Certifying the spin gap of a C₁₈H₁₄ hydrocarbon with three hexagons in the Hubbard model

The molecule is C₁₈H₁₄, with the SMILES C(=Cc1cccc2ccccc12)c1ccccc1. Its 18 carbons, numbered in that order, have one π orbital each, and the 20 bonds are 1–2–…–12, 13–14–15–16–17–18, 1–13, 3–12, 7–12 and 13–18. The Hamiltonian is H = −t Σ hᵢⱼ + U Σ nᵢ↑nᵢ↓, where hᵢⱼ = Σσ (c†ᵢσ cⱼσ + h.c.) hops along a bond. Here t = 1 and U = 1, so energies are in units of t.

For 18 π electrons in this finite lattice model, E(M) is the lowest energy with Sᶻ = M, that is, with total spin at least M. Is the ground state a singlet, and by what margin?

Bounds are rounded outwards (lower ones down, upper ones up). Gaps and percentages come from the rounded numbers.

The Hückel levels are ±2.3752, ±2.1369, ±1.7321, ±1.5014, ±1.2799, ±1 (twice), ±0.8521 and ±0.4168, so 18 free electrons close a shell below a gap of 0.8336. Atoms 1, 3, 5, 7, 9, 11, 14, 16 and 18 form one sublattice, against nine in the other, so Lieb's theorem gives S = 0, but not the size of the gap.

Free electrons have −24.59 at M = 0 and −23.76 at M = 1. With the interaction, matrix-product states of bond dimension 200 give E(0) ≤ −20.386 and E(1) ≤ −19.643.

The trial states suggest Δ = E(1) − E(0) ≈ 0.743, but a positive lower bound on Δ needs a lower bound on E(1) above −20.386. We minimize ⟨H⟩ over moments for which ⟨A†B⟩ is a positive semidefinite matrix, and verify the dual solution in interval arithmetic. The sector enters as ⟨A†Z⟩ = 0 for Z = Σnᵢ − 18 and, for M = 1, the total Sᶻ − 1. Moments are averaged over particle–hole conjugation and the symmetry (14↔18, 15↔17). Rung 0 draws A and B from 1, cᵢσ, nᵢ, nᵢ↑nᵢ↓, cᵢ↑cᵢ↓ and the spins Sᵢ, and each later rung adds a family, all together with adjoints, spin-rotated images and i ↔ j.

rung | added | moments | seconds | E(0) ≥ | E(1) ≥ | Δ ≥ | Δ ≤
0 | – | 573 and 1014 | 1.0 | −24.589 | −23.756 | −3.370 | 4.946
1 | nᵢ↓cᵢ↑ on the 18 atoms | 752 and 1381 | 1.5 | −20.604 | −19.973 | 0.413 | 0.961
2 | Sᶻᵢcⱼ↑ + S⁻ᵢcⱼ↓ on the 20 bonds | 1500 and 2945 | 15 | −20.494 | −19.814 | 0.572 | 0.851

Rung 1 is the first to prove Δ > 0, and the last bracket is 38% as wide as the expected gap. So the ground state is a singlet, and these bounds put every other spin at least 0.572 higher. The differences of each rung's two lower bounds, 0.631 and 0.680 from rung 1 on, are only estimates. At rung 1, a rotation-invariant mixture with only ⟨S²⟩ ≥ 2 has 752 moments and gives E(1) ≥ −20.604, a loss of 0.631.

Some uncertified moments at rung 2, beside the symmetry-averaged trial states', are:

moment | M = 0, optimum | M = 0, trial | M = 1, optimum | M = 1, trial
⟨Sᶻ₁⟩ | 0.000 | 0.000 | 0.168 | 0.195
⟨Sᶻ₂⟩ | 0.000 | 0.000 | 0.105 | 0.109
⟨Sᶻ₃⟩ | 0.000 | 0.000 | 0.068 | 0.071
⟨Sᶻ₄⟩ | 0.000 | 0.000 | 0.106 | 0.119
⟨Sᶻ₅⟩ | 0.000 | 0.000 | 0.010 | −0.001
⟨Sᶻ₆⟩ | 0.000 | 0.000 | 0.145 | 0.164
⟨Sᶻ₇⟩ | 0.000 | 0.000 | −0.005 | −0.012
⟨Sᶻ₈⟩ | 0.000 | 0.000 | 0.072 | 0.067
⟨h₁₂⟩ | 1.549 | 1.589 | 1.080 | 1.015
⟨h₁,₁₃⟩ | 0.883 | 0.855 | 1.087 | 1.095
⟨h₂₃⟩ | 0.921 | 0.890 | 1.208 | 1.274
⟨h₃₄⟩ | 1.252 | 1.279 | 0.958 | 0.914
⟨h₃,₁₂⟩ | 0.979 | 0.985 | 0.879 | 0.849
⟨h₄₅⟩ | 1.245 | 1.232 | 1.380 | 1.411
⟨h₅₆⟩ | 1.383 | 1.401 | 1.202 | 1.193
⟨h₆₇⟩ | 1.087 | 1.084 | 1.053 | 1.033

For other values of U the first rungs give these lower bounds on Δ.

U | E(0) ≤ | E(1) ≤ | difference | rung 1 | rung 2
2 | −16.788 | −16.140 | 0.648 | −0.265 | 0.197
4 | −11.472 | −11.047 | 0.425 | −1.349 | −0.512
8 | −6.443 | −6.251 | 0.192 | −1.691 | −0.818
16 | −3.341 | −3.248 | 0.093 | −1.113 | −0.542